A few dressed operators in place of all of T1 and T2: 5 electrons in 6 orbitals of the radical anion of vinyllithium with its Li–C2–C3–H5 dihedral at 100°

C₂H₃Li⁻, the radical anion of vinyllithium (SMILES [Li]C=C, with its heavy atoms numbered from the left), turned about its C2–C3 bond so that the dihedral Li–C2–C3–H5 is 100° (from 180°). Bond lengths in Å: C2–C3 1.33; C2–H4 1.12. We keep 5 electrons in 6 localized ROHF/6-31G orbitals of the doublet, and freeze the other 14. Filled in the mean field: 1 = σ(C2–H4), 2 = π(C2–C3). Half filled: 3 = sp(Li). Empty: 4 = p(Li), 5 = π*(C2–C3), 6 = σ*(C2–H4).

H = Σ h_pq E_pq + ½ Σ (pq|rs)(E_pq E_rs − δ_qr E_ps), where E_pq = a_p†a_q + b_p†b_q, and a and b annihilate up and down electrons. Our bounds are for this finite model, defined by these rounded integrals, with h_pq = h_qp, (pq|rs) = (qp|rs) = (rs|pq) and all others zero. Repulsion integrals under 6 were replaced by their mean field. All energies are in millihartree.
h11 = −1886, h22 = −1405, h33 = −533, h44 = −615, h55 = −1246, h66 = −1102, h12 = −79, h14 = −22, h15 = −22, h16 = −121, h23 = −49, h24 = 108, h25 = −152, h26 = −3, h34 = 37, h35 = −24, h45 = 44, h46 = −4, h56 = 102
(11|11) = 652, (11|22) = 335, (11|33) = 123, (11|44) = 167, (11|55) = 416, (11|66) = 625, (22|22) = 425, (22|33) = 144, (22|44) = 210, (22|55) = 443, (22|66) = 341, (33|33) = 235, (33|44) = 193, (33|55) = 142, (33|66) = 124, (44|44) = 215, (44|55) = 207, (44|66) = 170, (55|55) = 520, (55|66) = 426, (66|66) = 644
(12|12) = 16, (15|15) = 29, (16|16) = 161, (24|24) = 19, (25|25) = 125, (26|26) = 11, (34|34) = 32, (45|45) = 10, (56|56) = 22
(11|12) = 15, (11|14) = 22, (11|15) = 22, (11|23) = 17, (11|24) = −38, (11|25) = 97, (11|26) = −11, (11|35) = 12, (11|45) = −19, (11|46) = −6, (11|56) = 12, (22|16) = 58, (22|23) = 18, (22|24) = −45, (22|25) = −22, (22|26) = 12, (22|34) = −20, (22|45) = 11, (22|56) = 6, (33|16) = 13, (33|24) = 13, (44|16) = 21, (44|24) = 8, (44|25) = −8, (44|34) = −11, (55|14) = 8, (55|16) = 96, (55|23) = 22, (55|24) = −54, (55|25) = 38, (55|26) = 10, (55|34) = −14, (55|35) = 9, (55|56) = 13, (66|12) = 14, (66|14) = 21, (66|15) = 19, (66|16) = −7, (66|23) = 17, (66|24) = −38, (66|25) = 99, (66|26) = −9, (66|35) = 12, (66|45) = −19, (66|46) = −7, (66|56) = 15
(12|15) = 20, (12|16) = −14, (12|26) = 9, (12|56) = 14, (15|16) = −8, (15|26) = 12, (15|56) = 21, (16|24) = −8, (16|25) = 38, (16|45) = −9, (16|46) = 10, (23|24) = −6, (24|25) = 8, (25|34) = 9, (25|35) = 11, (25|45) = −31, (25|56) = 6, (26|56) = 13

Can we bound the energy E of the lowest doublet to within 0.3 with a few well-chosen sums of cubic operators? The variational 2-RDM (two-electron reduced density matrix) lower bound, or bootstrap, is a semidefinite program. Its unknowns are the one- and two-body moments (expectation values), and it minimizes ⟨H⟩ under conditions that the true state meets. The moments that it finds, the minimizer, need not be those of any state. They can be taken real, and averaged over spin rotations. For an open shell, averaging over rotations makes the program smaller but the bound weaker. We start with the sum rules ⟨N⟩ = 5, ⟨E_pq N⟩ = 5⟨E_pq⟩ and ⟨S²⟩ = ¾, and with ⟨O†O⟩ ≥ 0 for every O that removes two electrons (the P condition), adds two (Q) or moves one (G). The three-index conditions T1 and T2 are large, so we impose them only on a few chosen operators, such as eigenvectors of their matrices at the current minimizer. Each can give a separate inequality, or a row of a small matrix, which covers their combinations too. At each step we try further conditions, shortlist them by their results, and from that list keep the cheapest that meets the target, or else the cheapest that gains at least three quarters as much as the best.

For orbital 1, say, α1 = a1†a1, β1 = b1†b1, α1′ = 1 − α1, n1 = E11, m1 = 2 − n1, S1 is its spin, and z1, s1 and d1 project on zero, single and double occupation. A configuration lists the number of electrons in each orbital. The upper bound comes from a trial state, here the lowest doublet eigenvector, at −4242.308. Its main configurations, with their weights rounded down, are 221000 94.1%, 201020 3.4%, 021002 0.97%, 111011 0.34%, 201011 0.17%, 220100 0.17%. Numbers are computed in floating point unless they are called proved. Proved bounds are rounded outwards. Unproved energies and gains can be off by 1 in their last digit, as we round them so that they add up. Working uses the printed numbers, an expectation value given without working uses the unrounded moments, and a 0 may be a small number rounded.

Step 1. P, Q and G give −4245.602, which leaves a gap of 3.294. We show a few of the moments, rounded, in units of 10⁻⁴. We mostly pick ones that differ a lot from the trial state's, or that a test below depends on.
moment | meaning | trial state | minimizer
m1n5 | holes in σ(C2–H4) times electrons in π*(C2–C3) | 109 | 225
m1n6 | holes in σ(C2–H4) times electrons in σ*(C2–H4) | 460 | 532
S1·S3 | spin correlation of σ(C2–H4) and sp(Li) | 0 | 49
S2·S3 | spin correlation of π(C2–C3) and sp(Li) | 0 | −113
S3·S6 | spin correlation of sp(Li) and σ*(C2–H4) | 0 | 42
E52² | a pair from π(C2–C3) to π*(C2–C3) | −3642 | −3756
E61² | a pair from σ(C2–H4) to σ*(C2–H4) | −1995 | −2126
Against the trial state, the minimizer changes the terms of H that move no electrons by +5.12. Among the others, it saves most on moving a pair from σ(C2–H4) to σ*(C2–H4) (−2.12), then a pair from π(C2–C3) to π*(C2–C3) (−1.42), then a pair from σ(C2–H4) to π*(C2–C3) (−0.81).

Erdahl's T1 condition is ⟨O†O + OO†⟩ ≥ 0 for any sum O of products of three annihilators. The three-body terms cancel. T2 is like T1, but for products of a creator followed by two annihilators.
We count one eigenvector for each spin multiplet, and mark the quartets with a star. T1's lowest eigenvalues are −63, −55, −44, −34, −32, −31*, −29. T2's lowest eigenvalues are −74, −72, −66, −64, −62*, −62, −57. The lowest eigenvector of T2 begins 0.50 a3†a5b2 + 0.34 b3†b5b2 − 0.21 a5†a5b2 + 0.20 a5†b5a5 + 0.20 b3†b6b1. These terms carry 49% of its weight, and on their own give ⟨O†O + OO†⟩ = 28, so the small terms are what makes it negative.

To find the numbered tests, we scan thousands of simple three-index inequalities at the minimizer, and pick a few that it breaks, favouring short ones with a large estimated gain.

(1) This tests the spins and occupations of σ(C2–H4), π*(C2–C3) and σ*(C2–H4) with the T1 operators u = a1a5b6 and v = a1b5a6, writing (u,v) for ⟨u†v + vu†⟩.
(u,u) = ⟨α1α5β6 + α1′α5′β6′⟩ = ⟨½ m1 − ¼ m1n5 − ¼ m1n6 + ¼ n5n6 + ⅓ S1·S5 − ⅓ S1·S6 − ⅓ S5·S6⟩ = ½(314) − ¼(225) − ¼(532) + ¼(96) + ⅓(10) − ⅓(−9) − ⅓(−47) = 13.75
(v,v) = ⟨α1β5α6 + α1′β5′α6′⟩ = ⟨½ m1 − ¼ m1n5 − ¼ m1n6 + ¼ n5n6 − ⅓ S1·S5 + ⅓ S1·S6 − ⅓ S5·S6⟩ = ½(314) − ¼(225) − ¼(532) + ¼(96) − ⅓(10) + ⅓(−9) − ⅓(−47) ≈ 1.1
(u,v) = ⟨−a5†b6†b5a6⟩ = ⟨⅔ S5·S6⟩ = ⅔(−47) ≈ −31
For O = u + v, (O,O) = 13.75 + 1.1 + 2(−31) ≈ −47, which is impossible. The trial state gives 3.1.

T2′ extends T2 by letting each of its two squares add its own single annihilators, on any of the same orbitals, to O. Three sets in braces give the orbitals for each of O's three factors. Eigenvectors halfway to the trial state are taken at the mean of its moments and the minimizer's.
A condition's cost is its number of Lagrange multipliers: one for an equation or inequality, and r(r + 1)/2 for each spin block with r rows, which makes 2034 for P, Q and G. Its gain is the rise in the bound when we add it and solve again.
To search for good orbitals for a type of condition, we estimate the gains of many choices, solve with up to three of the most promising, and list the best. Other candidates may just take the orbitals of a numbered test. In all we solve with 12 conditions, and list 11.
condition | cost | gain
lowest T2 eigenvector | 1 | 0.048
(1) alone | 1 | 0.375
5 lowest T1 eigenvectors as separate inequalities | 5 | 0.482
5 lowest T2 eigenvectors as separate inequalities | 5 | 0.333
10 lowest T1 eigenvectors as separate inequalities | 10 | 0.724
5 lowest T1 eigenvectors halfway to the trial state as one matrix | 11 | 1.137
5 lowest T2 eigenvectors as one matrix | 11 | 0.559
5 lowest T1 eigenvectors as one matrix | 15 | 0.957
5 lowest T2 eigenvectors halfway to the trial state as one matrix | 15 | 1.122
T2 on {5,6}†{6}{1,5} | 46 | 0.200
T2′ on the commutators [H, a_p] | 171 | 0.000
We keep the 5 lowest T1 eigenvectors halfway to the trial state as one matrix, and the gap falls to 2.157.

Step 2.
moment | meaning | trial state | minimizer
m1n5 | holes in σ(C2–H4) times electrons in π*(C2–C3) | 109 | 189
m2n6 | holes in π(C2–C3) times electrons in σ*(C2–H4) | 99 | 174
S2·S3 | spin correlation of π(C2–C3) and sp(Li) | 0 | 44
S3·S5 | spin correlation of sp(Li) and π*(C2–C3) | 0 | −49
E61² | a pair from σ(C2–H4) to σ*(C2–H4) | −1995 | −2068

T1's lowest eigenvalues are −75, −39, −31, −25, −24*, −24, −19. T2's lowest eigenvalues are −96, −78, −59, −50, −49, −48, −43. The lowest eigenvector of T2 begins 0.66 a2†a3b2 − 0.34 a2†b3a2 + 0.32 b2†b3b2 − 0.18 a2†a6b1 − 0.18 a2†a3b1. These terms carry 72% of its weight, and on their own give ⟨O†O + OO†⟩ = −14.

(2) This tests the amplitude for moving an electron from π*(C2–C3) to σ*(C2–H4) with the T1 operators u = a1a2a5 and v = a1a2a6.
(u,u) = ⟨α1α2α5 + α1′α2′α5′⟩ = ⟨½ n5 + ¼ m1m2 − ¼ m1n5 − ¼ m2n5 + ⅓ S1·S2 + ⅓ S1·S5 + ⅓ S2·S5⟩ = ½(872) + ¼(146) − ¼(189) − ¼(1595) + ⅓(−35) + ⅓(6) + ⅓(−22) = 9.5
(v,v) = ⟨α1α2α6 + α1′α2′α6′⟩ = ⟨½ n6 + ¼ m1m2 − ¼ m1n6 − ¼ m2n6 + ⅓ S1·S2 + ⅓ S1·S6 + ⅓ S2·S6⟩ = ½(293) + ¼(146) − ¼(503) − ¼(174) + ⅓(−35) + ⅓(−10) + ⅓(15) = 3.75
(u,v) = ⟨a6†a5 − a6†a5α1′ − a6†a5α2′⟩ = ⟨½ E65 − ⅙ E65m1 − ⅙ E65m2 − ⅙ E61E15 − ⅙ E62E25⟩ = ½(−226) − ⅙(−132) − ⅙(−256) − ⅙(−68) − ⅙(−120) = −17
For O = u + v, (O,O) = 9.5 + 3.75 + 2(−17) = −20.75, which is impossible. The trial state gives 2.9.

We solve with 12 conditions, and list 10.
condition | cost | gain
lowest T2 eigenvector | 1 | 0.026
(2) with any coefficients | 3 | 0.064
5 lowest T1 eigenvectors as separate inequalities | 5 | 0.109
5 lowest T2 eigenvectors as separate inequalities | 5 | 0.049
10 lowest T1 eigenvectors as separate inequalities | 10 | 0.306
5 lowest T1 eigenvectors as one matrix | 11 | 0.132
5 lowest T2 eigenvectors as one matrix | 15 | 0.086
5 lowest T2 eigenvectors halfway to the trial state as one matrix | 15 | 0.272
T2 on {2,5,6}†{5}{6} | 27 | 0.034
5 lowest T1 eigenvectors in one matrix with those kept | 39 | 0.232
We keep the 10 lowest T1 eigenvectors as separate inequalities, and the gap falls to 1.851.

Step 3.
moment | meaning | trial state | minimizer
s3 | sp(Li) singly occupied | 9968 | 9936
z1 | σ(C2–H4) empty | 113 | 124
S3·S5 | spin correlation of sp(Li) and π*(C2–C3) | 0 | −20
E61² | a pair from σ(C2–H4) to σ*(C2–H4) | −1995 | −2054
E21E65 | electrons from σ(C2–H4) to π(C2–C3) and from π*(C2–C3) to σ*(C2–H4) | −352 | −406

T1's lowest eigenvalues are −43, −31, −27, −22, −19, −19*, −16. T2's lowest eigenvalues are −61, −55, −41, −38, −37*, −35, −34. The lowest eigenvector of T2 begins 0.37 a2†a3b2 + 0.30 a3†b5a2 + 0.30 a1†a5b2 + 0.26 b1†b5b2 + 0.25 a2†b3a3. These terms carry 45% of its weight, and on their own give ⟨O†O + OO†⟩ = 5.

(3) This tests the amplitude for moving two electrons from σ(C2–H4) and π*(C2–C3) to π(C2–C3) and σ*(C2–H4) with the T2 operators u = b1†a1a6, v = b1†a1a5 and w = b2†a1a5.
(u,u) = ⟨α1β1′α6 + α1′β1α6′⟩ = ⟨½ m1 − z1 + ⅔ S1·S6⟩ = 15
(v,v) = ⟨α1β1′α5 + α1′β1α5′⟩ = ⟨½ m1 − z1 + ⅔ S1·S5⟩ = 26
(w,w) = ⟨α1β2′α5 + α1′β2α5′⟩ = ⟨½ m1 − ¼ m1m2 − ¼ m1n5 + ¼ m2n5 + ⅓ S1·S2 + ⅓ S1·S5 + ⅓ S2·S5⟩ = 449
(u,v) = ⟨−a6†a5α1′ + a6†a5β1′⟩ = ⟨⅙ E65m1 − ⅓ E61E15⟩ = 2
(u,w) = ⟨−a6†b2†b1a5⟩ = ⟨−⅓ E21E65 − ⅙ E61E25⟩ = 91
(v,w) = ⟨b2†b1α1′ − b2†b1α5⟩ = ⟨½ E21m1 − ⅓ E21n5 − ⅙ E51E25⟩ = −45
For O = 9u − 3v − 2w, (O,O) = 81(15) + 9(26) + 4(449) − 54(2) − 36(91) + 12(−45) = −679, which is impossible. The trial state gives 303.

We solve with 13 conditions, and list 11.
condition | cost | gain
lowest T1 eigenvector | 1 | 0.041
lowest T2 eigenvector | 1 | 0.036
5 lowest T1 eigenvectors as separate inequalities | 5 | 0.112
5 lowest T2 eigenvectors as separate inequalities | 5 | 0.117
(3) with any coefficients | 6 | 0.058
5 lowest T2 eigenvectors as one matrix | 11 | 0.125
5 lowest T2 eigenvectors halfway to the trial state as one matrix | 11 | 0.238
5 lowest T1 eigenvectors as one matrix | 15 | 0.193
T2 on {1}†{2}{1,4,5} | 27 | 0.021
5 lowest T1 eigenvectors in one matrix with those kept | 159 | 0.586
T2′ on the commutators [H, a_p] | 171 | 0.000
We keep the 5 lowest T1 eigenvectors in one matrix with those kept, and the gap falls to 1.265.

Step 4.
moment | meaning | trial state | minimizer
m2 | holes in π(C2–C3) | 832 | 877
n4 | electrons in p(Li) | 41 | 62
m1n6 | holes in σ(C2–H4) times electrons in σ*(C2–H4) | 460 | 487
m2n6 | holes in π(C2–C3) times electrons in σ*(C2–H4) | 99 | 133
E51E62 | electrons from σ(C2–H4) to π*(C2–C3) and from π(C2–C3) to σ*(C2–H4) | −352 | −533
Against the trial state, the minimizer changes the terms of H that move no electrons by +2.77. Among the others, it saves most on moving two electrons from σ(C2–H4) and π(C2–C3) to π*(C2–C3) and σ*(C2–H4) (−0.87), then a pair from π(C2–C3) to π*(C2–C3) (−0.57), then an electron from π*(C2–C3) to σ*(C2–H4) (−0.55).

T1's lowest eigenvalues are −13, −13, −9.5, −7.8, −7.3, −6.8, −5.0*. T2's lowest eigenvalues are −27, −23, −22, −21, −19, −18, −17. The lowest eigenvector of T2 begins 0.34 b3†b5b2 − 0.23 a6†b6a6 − 0.22 a5†b5a5 + 0.22 a3†b5a2 + 0.22 a5†b5a2. These terms carry 31% of its weight, and on their own give ⟨O†O + OO†⟩ = 50.

(4) This tests the amplitude for moving an electron from π*(C2–C3) to σ*(C2–H4) with the T1 operators u = a1a2a6 and v = a1a2a5.
(u,u) = ⟨α1α2α6 + α1′α2′α6′⟩ = ⟨½ n6 + ¼ m1m2 − ¼ m1n6 − ¼ m2n6 + ⅓ S1·S2 + ⅓ S1·S6 + ⅓ S2·S6⟩ = ½(286) + ¼(107) − ¼(487) − ¼(133) + ⅓(−46) + ⅓(−9) + ⅓(4) = −2.25, which is already impossible
(v,v) = ⟨α1α2α5 + α1′α2′α5′⟩ = ⟨½ n5 + ¼ m1m2 − ¼ m1n5 − ¼ m2n5 + ⅓ S1·S2 + ⅓ S1·S5 + ⅓ S2·S5⟩ = ½(871) + ¼(107) − ¼(147) − ¼(1600) + ⅓(−46) + ⅓(3) + ⅓(−17) = 5.5
(u,v) = ⟨a6†a5 − a6†a5α1′ − a6†a5α2′⟩ = ⟨½ E65 − ⅙ E65m1 − ⅙ E65m2 − ⅙ E61E15 − ⅙ E62E25⟩ = ½(−228) − ⅙(−135) − ⅙(−303) − ⅙(−71) − ⅙(−152) ≈ −3.8
For O = 3u + v, (O,O) = 9(−2.25) + 5.5 + 6(−3.8) ≈ −38, which is impossible. The trial state gives 2.7.

condition | cost | gain
lowest T2 eigenvector | 1 | 0.049
(4) with any coefficients | 3 | 0.026
5 lowest T1 eigenvectors as separate inequalities | 5 | 0.097
5 lowest T2 eigenvectors as separate inequalities | 5 | 0.089
10 lowest T1 eigenvectors as separate inequalities | 10 | 0.129
5 lowest T1 eigenvectors as one matrix | 15 | 0.106
5 lowest T2 eigenvectors as one matrix | 15 | 0.129
5 lowest T2 eigenvectors halfway to the trial state as one matrix | 15 | 0.237
T1 on {1,2}{1,2}{5,6} | 39 | 0.054
5 lowest T1 eigenvectors in one matrix with those kept | 259 | 0.215
We keep the 5 lowest T2 eigenvectors halfway to the trial state as one matrix, and the gap falls to 1.028.

Step 5.
moment | meaning | trial state | minimizer
S1·S2 | spin correlation of σ(C2–H4) and π(C2–C3) | −34 | −46
S3·S5 | spin correlation of sp(Li) and π*(C2–C3) | 0 | −10
S5·S6 | spin correlation of π*(C2–C3) and σ*(C2–H4) | −43 | −53
E65 | an electron from π*(C2–C3) to σ*(C2–H4) | −208 | −227
E51E62 | electrons from σ(C2–H4) to π*(C2–C3) and from π(C2–C3) to σ*(C2–H4) | −352 | −530

T1's lowest eigenvalues are −7.8, −7.3, −6.4, −6.2, −5.6, −5.0*, −4.4*. T2's lowest eigenvalues are −14, −14, −12, −12, −11, −9.9, −9.0*. The lowest eigenvector of T2 begins 0.35 b6†b6b1 + 0.34 a6†a6b1 + 0.21 a5†a5b1 + 0.21 b5†b5b1 + 0.20 b2†b2b1. These terms carry 37% of its weight, and on their own give ⟨O†O + OO†⟩ = 563.

(5) This tests the amplitude for moving an electron from π*(C2–C3) to σ*(C2–H4) with the T2 operators u = b6†a5a6 and v = b5†a5a6.
(u,u) = ⟨α5α6β6′ + α5′α6′β6⟩ = ⟨½ n6 − d6 + ⅔ S5·S6⟩ = ½(283) − 107 + ⅔(−53) ≈ −0.8, which is already impossible
(v,v) = ⟨α5β5′α6 + α5′β5α6′⟩ = ⟨½ n5 − d5 + ⅔ S5·S6⟩ = ½(868) − 382 + ⅔(−53) ≈ 16.7
(u,v) = ⟨b6†b5 − b6†b5α5 − b6†b5α6⟩ = ⟨½ E65 − ½ E65n6 − ½ n5E65⟩ = ½(−227) − ½(−55) − ½(−154) = −9
For O = 3u + v, (O,O) = 9(−0.8) + 16.7 + 6(−9) = −44.5, which is impossible. The trial state gives 24.7. Mixing in 44.5/69.2 ≈ 64% of the trial state would repair it, so alone it can close at most that much of the gap.

We solve with 11 conditions, and list 10.
condition | cost | gain
lowest T1 eigenvector | 1 | 0.037
lowest T2 eigenvector | 1 | 0.040
(5) alone | 1 | 0.026
5 lowest T1 eigenvectors as separate inequalities | 5 | 0.069
5 lowest T2 eigenvectors as separate inequalities | 5 | 0.056
5 lowest T1 eigenvectors as one matrix | 15 | 0.124
5 lowest T2 eigenvectors as one matrix | 15 | 0.065
T2 on {5,6}†{6}{1,5} | 46 | 0.033
5 lowest T2 eigenvectors in one matrix with those kept | 55 | 0.084
5 lowest T1 eigenvectors in one matrix with those kept | 259 | 0.216
We keep the 5 lowest T1 eigenvectors in one matrix with those kept, and the gap falls to 0.812.

Step 6. The unit is now 10⁻⁵.
moment | meaning | trial state | minimizer
z1 | σ(C2–H4) empty | 1133 | 1158
S1·S6 | spin correlation of σ(C2–H4) and σ*(C2–H4) | −93 | −115
S3·S5 | spin correlation of sp(Li) and π*(C2–C3) | −3 | −95
S3·S6 | spin correlation of sp(Li) and σ*(C2–H4) | 0 | 66
E52² | a pair from π(C2–C3) to π*(C2–C3) | −36423 | −36716

T1's lowest eigenvalues are −69, −52, −47*, −39, −36, −25*, −23. T2's lowest eigenvalues are −118, −106, −92, −85, −78, −68, −67. The lowest eigenvector of T2 begins 0.34 a5†b5a2 + 0.29 a6†b6a3 + 0.25 b5†b5b2 − 0.24 a5†b5a5 + 0.23 a5†b5a3. These terms carry 37% of its weight, and on their own give ⟨O†O + OO†⟩ = 773.

(6) This tests the spins and occupations of π(C2–C3), π*(C2–C3) and σ*(C2–H4) with the T2 operators u = b1†a1a2, v = b6†a2a6 and w = b5†a2a5.
(u,u) = ⟨α1β1′α2 + α1′β1α2′⟩ = ⟨½ m1 − z1 + ⅔ S1·S2⟩ = ½(2774) − 1158 + ⅔(−343) ≈ 0.3
(v,v) = ⟨α2α6β6′ + α2′α6′β6⟩ = ⟨½ n6 − d6 + ⅔ S2·S6⟩ = ½(2743) − 1054 + ⅔(44) ≈ 347
(w,w) = ⟨α2α5β5′ + α2′α5′β5⟩ = ⟨½ n5 − d5 + ⅔ S2·S5⟩ = ½(8404) − 3767 + ⅔(−210) = 295
(u,v) = ⟨a1†b6†b1a6⟩ = ⟨−⅔ S1·S6⟩ = −⅔(−115) ≈ 77
(u,w) = ⟨a1†b5†b1a5⟩ = ⟨−⅔ S1·S5⟩ = −⅔(57) = −38
(v,w) = ⟨−a5†b6†b5a6⟩ = ⟨⅔ S5·S6⟩ = ⅔(−423) = −282
For O = 6u − 3v − 2w, (O,O) = 36(0.3) + 9(347) + 4(295) − 36(77) − 24(−38) + 12(−282) ≈ −930, which is impossible. The trial state gives 430. So alone it can close at most 930/1360 ≈ 68% of the gap.

We solve with 11 conditions, and list 10.
condition | cost | gain
lowest T1 eigenvector | 1 | 0.010
(6) alone | 1 | 0.011
5 lowest T1 eigenvectors as separate inequalities | 5 | 0.060
5 lowest T2 eigenvectors as separate inequalities | 5 | 0.053
10 lowest T2 eigenvectors as separate inequalities | 10 | 0.080
5 lowest T1 eigenvectors as one matrix | 11 | 0.080
5 lowest T2 eigenvectors as one matrix | 15 | 0.068
5 lowest T2 eigenvectors in one matrix with those kept | 55 | 0.094
T1 on {1}{1,5,6}{2,5,6} | 72 | 0.064
5 lowest T1 eigenvectors in one matrix with those kept | 361 | 0.148
We keep the 5 lowest T1 eigenvectors in one matrix with those kept, and the gap falls to 0.664.

We stop here, at our limit of six steps.

These six additions cost 815, and fall short of the target. Leaving out each addition in turn would lose 0.000, 0.000, 0.000, 0.218, 0.000 and 0.148. For comparison, P, Q and G would leave 0.496 with all of T1 at a cost of 2695, or 0.031 with all of T2′ at a cost of 30201.

For the member of the multiplet with Sz = S, which S₊ annihilates, instead of the average over rotations, P, Q and G alone would cost 5772 and leave an energy gap of 2.437.

For the conditions that we kept, the Lagrange multipliers write H as a constant plus terms with nonnegative expectation values (a sum-of-squares certificate, too long to print). Rounding them and the trial state, checking in exact arithmetic and rounding the result outwards proves −4242.972 ≤ E ≤ −4242.307.
Evaluating the certificate in the trial state shows where the remaining gap is, rounded so as to add up: 0.108 in P, 0.009 in Q, 0.262 in G, 0.007 in step 3's addition, 0.058 in step 4's addition, 0.061 in step 5's addition and 0.159 in step 6's addition. The other conditions have under 0.001 each.